Bottom of the lowest band, from local energies, in a base-centred orthorhombic lattice with space group Cmcm

A particle in the infinite continuum has H = −∇² + V, where

V = −4 C₁ − 5 C₂
C₁ = cos x cos y
C₂ = cos x sin y sin z

The coordinates are the phases bᵢ·r of the conventional cell's reciprocal basis, so ∇² = ∂x² + 0.75∂y² + 1.25∂z², with energies in units of ħ²b₁²/2m. Reciprocal vectors G = (h, j, l) have integer entries with h + j even, and |G|² = h² + 0.75j² + 1.25l². Bound the least energy E₀, which is measured from V's mean.

Bounds are rounded outwards (lower ones down, upper ones up). Percentages come from the printed numbers.

Term by term V ≥ −(4×1 + 5×1) = −9, and subdividing the cell proves V ≥ v = −6.41. To improve on E₀ ≥ −6.41, write H = (∇ + ∇S)†·(∇ + ∇S) + ε, with S real and periodic. Here ε = V + ∇²S − |∇S|² is the local energy of exp(−S). The first term is nonnegative and annihilates exp(−S), so min ε ≤ E₀ ≤ max ε (Barta).

Build S from C₁ and C₂. Each symmetrized wave C below has −∇²C = tC, so its coefficient in ∇Cᵢ·∇Cⱼ is that in CᵢCⱼ times (tᵢ + tⱼ − t)/2.

wave | t | size at most
C₁ | 1.75 | 1
C₂ | 3 | 1
C₃ = cos 2y | 3 | 1
C₄ = cos 2x | 4 | 1
C₅ = sin 2y sin z | 4.25 | 1
C₆ = cos 2z | 5 | 1
C₇ = cos 2x cos 2y | 7 | 1
C₈ = cos 2y cos 2z | 8 | 1
C₉ = cos 2x sin 2y sin z | 8.25 | 1
C₁₀ = cos 2x cos 2z | 9 | 1
C₁₁ = cos 2x cos 2y cos 2z | 12 | 1

C₁² = 1/4 + (1/4) C₃ + (1/4) C₄ + (1/4) C₇, so |∇C₁|² = 7/16 + (1/16) C₃ − (1/16) C₄ − (7/16) C₇
C₁C₂ = (1/4) C₅ + (1/4) C₉, so ∇C₁·∇C₂ = (1/16) C₅ − (7/16) C₉
C₂² = 1/8 − (1/8) C₃ + (1/8) C₄ − (1/8) C₆ − (1/8) C₇ + (1/8) C₈ − (1/8) C₁₀ + (1/8) C₁₁, so |∇C₂|² = 3/8 − (3/16) C₃ + (1/8) C₄ − (1/16) C₆ + (1/16) C₇ − (1/8) C₈ + (3/16) C₁₀ − (3/8) C₁₁

For S = s₁C₁ + s₂C₂, ε has mean −0.4375 s₁² − 0.375 s₂², and its terms include C₁ times −4 − 1.75 s₁ and C₂ times −5 − 3 s₂.

The coefficients −16/7 and −5/3 would make ∇²S cancel V. Tuned for a term-by-term estimate, S = −0.58 C₁ − 0.88 C₂ gives
ε = −0.437575 − 2.985 C₁ − 2.36 C₂ + 0.124175 C₃ − 0.075775 C₄ − 0.0638 C₅ + 0.0484 C₆ + 0.098775 C₇ + 0.0968 C₈ + 0.4466 C₉ − 0.1452 C₁₀ + 0.2904 C₁₁.
The waves add up to at most 6.735 in size, so E₀ ≥ −7.18, which is no better than v.

Tuned for the true minimum, S = −C₁ − C₂ gives
ε = −0.8125 − 2.25 C₁ − 2 C₂ + 0.125 C₃ − 0.0625 C₄ − 0.125 C₅ + 0.0625 C₆ + 0.375 C₇ + 0.125 C₈ + 0.875 C₉ − 0.1875 C₁₀ + 0.375 C₁₁.
At (0, 0, π/2), ε ≈ −3.00, and subdivision proves −3.14 ≤ ε ≤ 3.1 everywhere.

Since min ε is concave in S, it can be maximized numerically, and then proved by subdivision. The listed waves join S in order of their terms' sizes in the last ε above. The shortfall is measured from the upper end of −2.3627 ≤ E₀ ≤ −2.3626, which Ritz's method and a Schur complement give in 701 fully symmetric functions (the ground state is positive, so it has that symmetry).

waves in S | rounded coefficients of C₁, C₂ | E₀ ≥ | relative shortfall | time
C₁ and C₂ | −1.0, −1.1 | −3.106 | 31% | 57 ms
+ C₇, C₉ | −1.3, −1.1 | −2.946 | 25% | 0.3 s
+ C₃, C₁₀, C₁₁ | −1.3, −1.3 | −2.713 | 15% | 1.7 s
+ C₄, C₅, C₆, C₈ | −1.4, −1.3 | −2.549 | 7.9% | 0.5 s
+ 11 more from the previous row's ε | −1.6, −1.4 | −2.433 | 3.0% | 0.7 s
+ 22 more from the previous row's ε | −1.7, −1.5 | −2.390 | 1.2% | 1.6 s

Add one wave to C₁ and C₂ and optimize again, for six of the nine others. C₅ with a rounded coefficient of −0.023 gives E₀ ≥ −3.032 (removing 10% of the shortfall), C₉ with 0.019 gives −3.032 (10%) and C₁₀ with −0.023 gives −3.032 (10%). C₃, C₇ and C₁₁ each remove little or nothing.

Second-order perturbation theory gives −4²×(1/4)/1.75 − 5²×(1/8)/3 ≈ −3.327, which is provably too low, by about 41% of |E₀|.